Metropolis dynamics of an Ising chain with a three-spin coupling

Each site of an infinite chain has a spin + or −. A configuration's weight has a factor 2 for each triple of consecutive spins whose product is +, 1/2 for each pair of equal neighbours and 2 for each + spin. Each site flips at the rate min(1, new weight/old weight). Bound the generator's gap Δ in equilibrium.

All bounds are rounded outwards (lower ones down, upper ones up). The percentage width comes from the printed bounds, as does the percentage after “at least”, which is rounded down.

Minus the generator is H = Σhᵢ, where hᵢ flips site i (the dot), and is a projector times the sum g of its two rates:
context | + → − | − → + | g
++·++ ++·−− +−·−+ −−·++ | 1/4 | 1 | 5/4
++·+− ++·−+ +−·++ −+·++ −+·−− −−·+− | 1 | 1 | 2
+−·+− −+·+− −+·−+ | 1 | 1/4 | 5/4
+−·−− −−·−+ | 1/16 | 1 | 17/16
−−·−− | 1/64 | 1 | 65/64

Path coupling gives Δ ≥ κ if a one-site difference between two copies always heals faster, by κ, than it spreads. It spreads to a neighbour at the difference of that neighbour's two flip rates. The worst contexts, one for each net rate:
context | healing rate | spreading rates at offsets −2,−1,1,2 | net
+−−+·−+−− | 5/4 | 3/4, 63/64, 3/4, 3/64 | −41/32
+−+−·+−+− | 5/4 | 3/16, 3/4, 15/16, 3/4 | −11/8
+−+−·+−−+ | 5/4 | 3/16, 3/4, 63/64, 3/4 | −91/64
++++·++++ | 5/4 | 3/4, 3/4, 3/4, 3/4 | −7/4
−+−−·−−+− | 65/64 | 3/4, 3/4, 3/4, 3/4 | −127/64
So it fails.

On 2 free sites (in parentheses) between fixed ones, the slowest blocks of H are
++(++,+−,−+,−−)++ (and 3 more with this spectrum): [[2,−1,−1,0], [−4,8,0,−4], [−4,0,8,−4], [0,−4,−4,8]]/4, eigenvalues 0, 1, 2, 7/2
+−(++,+−,−+,−−)−+: [[32,−16,−16,0], [−4,5,0,−1], [−4,0,5,−1], [0,−16,−16,32]]/16, eigenvalues 0, 5/16, 2, 37/16
+−(++,+−,−+,−−)−− (and 1 more with this spectrum): [[128,−64,−64,0], [−64,68,0,−4], [−16,0,17,−1], [0,−64,−64,128]]/64, characteristic polynomial x(x − 2)(1024x² − 3408x + 1649), eigenvalues 0, 0.588, 2, 2.74
−+(++,+−,−+,−−)−− (and 1 more with this spectrum): [[20,−4,−16,0], [−16,32,0,−16], [−4,0,5,−1], [0,−16,−16,32]]/16, characteristic polynomial x(64x³ − 356x² + 581x − 286), eigenvalues 0, 0.956, 1.51, 3.10
−−(++,+−,−+,−−)−−: [[128,−64,−64,0], [−64,65,0,−1], [−64,0,65,−1], [0,−64,−64,128]]/64, eigenvalues 0, 65/64, 2, 193/64

On 3 free sites, the slowest blocks of H are
+−(+++,++−,+−+,+−−,−++,−+−,−−+,−−−)+− (and 1 more with this spectrum): [[48,−16,−16,0,−16,0,0,0], [−16,48,0,−16,0,−16,0,0], [−16,0,36,−16,0,0,−4,0], [0,−4,−4,9,0,0,0,−1], [−16,0,0,0,36,−16,−4,0], [0,−4,0,0,−4,9,0,−1], [0,0,−16,0,−16,0,48,−16], [0,0,0,−16,0,−16,−16,48]]/16, characteristic polynomial x(x − 2)(x − 4)(64x² − 180x + 65)(64x³ − 564x² + 1457x − 1050), eigenvalues 0, (45 − √985)/32, 1.21, 2, (45 + √985)/32, …
+−(+++,++−,+−+,+−−,−++,−+−,−−+,−−−)−+: [[192,−64,−64,0,−64,0,0,0], [−64,192,0,−64,0,−64,0,0], [−16,0,48,−16,0,0,−16,0], [0,−64,−64,132,0,0,0,−4], [−64,0,0,0,192,−64,−64,0], [0,−16,0,0,−16,33,0,−1], [0,0,−64,0,−64,0,132,−4], [0,0,0,−64,0,−64,−64,192]]/64, eigenvalues 0, 0.439, (81 − √1249)/32, 1.66, 2.35, …

A short certificate, checked exactly, is M = 0.5{h₁,h₂} + 0.5{h₂,h₃} + {h₁,h₃} + ΣᵢΣ_P aᵢ(P) g(P) Pᵢ ≥ 0, where h = Σg(P) P, with one projector P for each context:
context | g | a₁, a₂, a₃ | g − Σa
++·++ | 5/4 | 0.4, 0.1, 0.44 | 0.31
++·+− | 2 | 0.5, 0.55, 0.64 | 0.31
++·−+ | 2 | 0.2, 0.15, 1.34 | 0.31
++·−− | 5/4 | 0.15, −0.15, 0.94 | 0.31
+−·++ | 2 | 1.35, 0.15, 0.19 | 0.31
+−·+− | 5/4 | 0.48, 0.57, −0.11 | 0.31
+−·−+ | 5/4 | 0.35, 0.3, 0.29 | 0.31
+−·−− | 17/16 | 0.35, 0.6, −0.2 | 0.3125
−+·++ | 2 | 0.65, 0.55, 0.49 | 0.31
−+·+− | 5/4 | 0.25, 0.4, 0.29 | 0.31
−+·−+ | 5/4 | −0.11, 0.57, 0.48 | 0.31
−+·−− | 2 | 0.21, 0.75, 0.73 | 0.31
−−·++ | 5/4 | 0.95, −0.2, 0.19 | 0.31
−−·+− | 2 | 0.7, 0.76, 0.23 | 0.31
−−·−+ | 17/16 | −0.2, 0.6, 0.35 | 0.3125
−−·−− | 65/64 | −0.6, 1.8, −0.5 | 0.315625
The anticommutators have total weight 1 at each distance up to 2, as in H², and farther terms commute and have products ≥ 0. So the translates of M add up to at most H² − 0.31H, and Δ ≥ 0.31.

The transfer matrix on ++, +−, −+, −− is [[4,2,0,0], [0,0,4,2], [2,4,0,0], [0,0,8,1]]/2. From 2x⁴ − 5x³ − 6x² + 18 = 0 its top eigenvalue is 3.164, with left vector (1, 1.052, 1.164, 0.3948) and right (1, 1.164, 1.052, 1.579). Unrounded, these give P(+++) = 0.155, P(++−) = 0.0903, P(+−+) = 0.172, P(+−−) = 0.129, P(−++) = 0.0903, P(−+−) = 0.210, P(−−+) = 0.129, P(−−−) = 0.0242, which add up to 1 before rounding.

Upper bounds. A test function Σₓe^(ikx)uₓ gives Δ ≤ f/S, its Dirichlet form over its variance, per site. Below, [w] is 1 where the string w occurs and 0 elsewhere. For u = spin at k = π, f sums probability × rate × |change|² over one direction of each move that contributes: ++(−→+) 0.0903 × 1 × 4; −+(−→+)++ 0.0361 × 1 × 4; −+(−→+)+− 0.0840 × 1/4 × 4; −+(−→+)−+ 0.0759 × 1/4 × 4; −+(−→+)−− 0.0143 × 1 × 4; −(−→+)− 0.0242 × 1 × 4; +−(−→+)++ 0.0326 × 1 × 4; +−(−→+)+− 0.0759 × 1/4 × 4; −−(−→+)+ 0.0204 × 1 × 4. S is the Fourier sum of the covariances at all distances, and both come from unrounded values. The best few distinct bounds from each length of string, with k the best multiple of π/2 or π/3 for each u:
u | mean | covariance at distance 0, 1, … | k | S | f | Δ ≤
spin | 0.0924 | 0.991, −0.211, 0.114 | π | 1.48 | 1.11 | 0.750
[+−] | 0.301 | 0.210, −0.0904, 0.0297 | π | 0.419 | 0.421 | 1.01
[−−] | 0.153 | 0.130, 0.000751, −0.0196 | 2π/3 | 0.18637 | 0.16815 | 0.903
[+−+] | 0.172 | 0.142, −0.0295, 0.0391 | π | 0.320 | 0.287 | 0.897
[−+−] | 0.210 | 0.166, −0.0442, 0.0398 | π | 0.3016 | 0.2469 | 0.819
[+−−+] | 0.109 | 0.0968, −0.0118, −0.0118, 0.0156 | 2π/3 | 0.158 | 0.145 | 0.918
Optimizing u on 3, 4, 5, 7, 9 sites (4, 8, 16, 64, 256 parameters, 0.7 s) gives Δ ≤ 0.585, 0.580, 0.5723, 0.5711, 0.5711 at k = 37π/48.

Lower bounds. Let εₘ be the least nonzero level of m consecutive terms with the worst fixed boundary. Terms more than 2 apart commute, so their products are ≥ 0, and ‖h‖ ≤ 2. Squaring the block and adding its translates, as Knabe did, then gives Δ ≥ (mεₘ − 2² × 2)/(m − 2), which no length below makes positive. More flexibly, a semidefinite program makes Σᵢⱼhᵢhⱼ/(m − |i − j|) − γΣhᵢ/m + Y⊗1 − 1⊗Y ≥ 0 on the block, where Y acts on the excited states of m − 1 terms, within each class of strings that they connect. Over all translates Y cancels and only distant products are missing, so H² ≥ γH and Δ ≥ γ.
m | largest matrix | εₘ ≥ | that boundary | unknowns in Y | γ | seconds
3 | 8 | 0.4254 | +−…+− | 96 | 0.440 | 0.09
4 | 16 | 0.4398 | +−…−− | 448 | 0.544 | 0.2
5 | 32 | 0.4632 | +−…−+ | 1920 | 0.560 | 3
6 | 64 | 0.4720 | +−…−+ | 7936 | 0.5683 | 87
7 | 128 | 0.4764 | +−…−+ | – | not run | 0.1
8 | 256 | 0.4902 | +−…−+ | – | not run | 0.6

What mattered at m = 5. Each version of that inequality is limited by a worst block state (uncertified), whose products at distance 0, 1, … add up to about the best γ, in units of its energy.
version | % of its energy in the leading contexts | products by distance | γ
Y = 0 | +−·+−: 16, −+·−+: 16, −+·+−: 15, −+·−−: 7, the rest: 46 | 1.517, −0.810, −0.605, 0.011, 0.004 | 0.115
no products beyond distance 2 | +−·+−: 21, −+·−+: 21, −+·+−: 10, ++·−+: 6, the rest: 42 | 1.458, −0.650, −0.307 | 0.500
full | +−·+−: 15.7, −+·−+: 15.7, −+·+−: 9.0, ++·+−: 7.8, the rest: 51.8 | 1.570, −0.599, −0.437, 0.018, 0.008 | 0.560

So 0.5683 ≤ Δ ≤ 0.5711, a width of 0.49% of the upper bound. The level ε₈ ≤ 0.4903, with 18, 19, 10, 3, 3, 10, 19, 18% of its energy on successive terms, lies at least 13% below Δ: the ends put it inside the bulk gap.